Ground-state bootstrap of a loop of four Josephson junctions

Superconducting islands 1, 2 and 3 and the ground, 0, are joined by the junctions 1–0, 1–2 (area 0.5), 2–3 (flux phase π/2) and 3–0 (area 2). A junction of the default area, 1, has capacitance C and Josephson energy 2, in units of e²/2C. H = 4nᵀc⁻¹n + V, where c is the capacitance matrix in units of C, nⱼ = −i ∂/∂φⱼ counts Cooper pairs, with no cut-off, and
  V = −2 cos φ₁ − 4 cos φ₃ − cos(φ₁ − φ₂) + 2 sin(φ₂ − φ₃).
Bound the ground energy E₀ on both sides.

Bounds, including derived ones, are rounded outwards (lower ones down, upper ones up). Gaps and growth factors come from the printed numbers.

Here c = [1.5, −0.5, 0; −0.5, 1.5, −1; 0, −1, 3], so the charging energy is (28n₁² + 24n₁n₂ + 8n₁n₃ + 36n₂² + 24n₂n₃ + 16n₃²)/9. For an angle θ, write i[H, θ] = 2κm with [θ, m] = i, and V′ = i[m, V]. The stationarity of m sin tθ is the recursion 2κt⟨m cos tθ m⟩ = ⟨V′ sin tθ⟩ − ½κt³⟨cos tθ⟩. For instance, at t = 1:
  θ = φ₁: κ = 28/9, m = (7n₁ + 3n₂ + n₃)/7, V′ = (14 sin φ₁ + 4 sin φ₃ + 4 sin(φ₁ − φ₂) + 4 cos(φ₂ − φ₃))/7
    ⟨m cos θ m⟩ = (63 − 98⟨cos φ₁⟩ + 18⟨cos φ₂⟩ − 63⟨cos 2φ₁⟩ − 18⟨cos(φ₁ + φ₃)⟩ + 18⟨cos(φ₁ − φ₃)⟩ − 18⟨cos(2φ₁ − φ₂)⟩ + 18⟨sin(φ₁ + φ₂ − φ₃)⟩ + 18⟨sin(φ₁ − φ₂ + φ₃)⟩)/392
  θ = φ₁ − φ₂: κ = 40/9, m = 0.4n₁ − 0.6n₂ − 0.2n₃, V′ = 0.8 sin φ₁ − 0.8 sin φ₃ + sin(φ₁ − φ₂) − 0.8 cos(φ₂ − φ₃)
    ⟨m cos θ m⟩ = (45 + 36⟨cos φ₂⟩ − 36⟨sin(φ₁ − φ₃)⟩ − 200⟨cos(φ₁ − φ₂)⟩ − 36⟨cos(2φ₁ − φ₂)⟩ + 36⟨cos(φ₁ − φ₂ + φ₃)⟩ − 36⟨cos(φ₁ − φ₂ − φ₃)⟩ − 45⟨cos(2φ₁ − 2φ₂)⟩ − 36⟨sin(φ₁ − 2φ₂ + φ₃)⟩)/800

For a real periodic F, H is the local energy ε = (H exp F)/exp F plus a positive form in the operators ∂ⱼ − ∂ⱼF. Take
  F = 0.4 cos φ₁ + 0.9 cos φ₃ + 0.2 cos(φ₁ − φ₂) − 0.4 sin(φ₂ − φ₃)
  ∂₁F = −0.4 sin φ₁ − 0.2 sin(φ₁ − φ₂)
  ∂₂F = 0.2 sin(φ₁ − φ₂) − 0.4 cos(φ₂ − φ₃)
  ∂₃F = −0.9 sin φ₃ + 0.4 cos(φ₂ − φ₃)
  ε = (−294 − 170 cos φ₁ − 32 cos φ₂ + 36 sin φ₂ − 540 cos φ₃ + 56 cos 2φ₁ + 36 cos(φ₁ + φ₃) − 36 cos(φ₁ − φ₃) + 32 sin(φ₁ − φ₃) − 25 cos(φ₁ − φ₂) + 170 sin(φ₂ − φ₃) + 162 cos 2φ₃ + 32 cos(2φ₁ − φ₂) − 32 sin(φ₁ + φ₂ − φ₃) − 36 cos(φ₁ − φ₂ + φ₃) − 32 sin(φ₁ − φ₂ + φ₃) + 36 cos(φ₁ − φ₂ − φ₃) − 36 sin(φ₂ − 2φ₃) + 20 cos(2φ₁ − 2φ₂) + 32 sin(φ₁ − 2φ₂ + φ₃) − 56 cos(2φ₂ − 2φ₃))/225
A sum of squares proves ε ≥ −4.44, so E₀ ≥ −4.44.

At level L, an operator O combines products of up to L of V's exponentials, and of up to L − 1 with one nⱼ. Every state has ⟨O†O⟩ ≥ 0, and the ground state is stationary and has ⟨O†[H, O]⟩ ≥ 0 too. The least and greatest ⟨H⟩ that they allow bound E₀, by exactly checked semidefinite duals. The gap is from the lower bound to the best trial energy, relative to the energy gained from V, −E₀ ≈ 3.50.

L | operators | lower, from ⟨O†O⟩ alone | lower | upper | gap | seconds
1 | 12 | −4.16 | −3.91 | none | 0.12 | 0.1
2 | 62 | −3.563 | −3.515 | −1.71 | 0.0031 | 41

Trial states give E₀ ≤ −3.12 (a product state) and E₀ ≤ −3.504 (all |nⱼ| ≤ 9). With constraints left out at level 2:

restriction | lower | distance from the best trial energy grows by
only multiples of one term's angle | −3.532 | ×2.5
no new operator uses φ₁ | −3.577 | ×6.6
no new operator uses φ₂ − φ₃ | −3.577 | ×6.6

The constraints bound other means too. The last two columns are uncertified.

mean of | certified at level 2, with ⟨H⟩ ≤ the trial energy | an optimum of ⟨O†O⟩ ≥ 0 at level 1 | product state
cos φ₁ | [0.479, 0.545] | 0.57 | 0.51
cos(φ₁ − φ₂) | [0.233, 0.271] | 0.32 | 0.095
sin(φ₂ − φ₃) | [−0.545, −0.479] | −0.57 | −0.28
cos φ₃ | [0.753, 0.769] | 0.76 | 0.78

With a flux phase of 0 on junction 2–3 instead, level 2 and a trial state put E₀ in [−3.738, −3.723], lower by at least 0.208. With a flux phase of π on junction 2–3 instead, level 2 and a trial state put E₀ in [−3.2351, −3.2276], higher by at least 0.268. Second-order perturbation theory gives −5.90, which is provably too low. The harmonic approximation min V + ½Σω, with min V ≈ −8.465 and ω ≈ 3.66, 3.88, 3.96, gives −2.715, which is provably too high.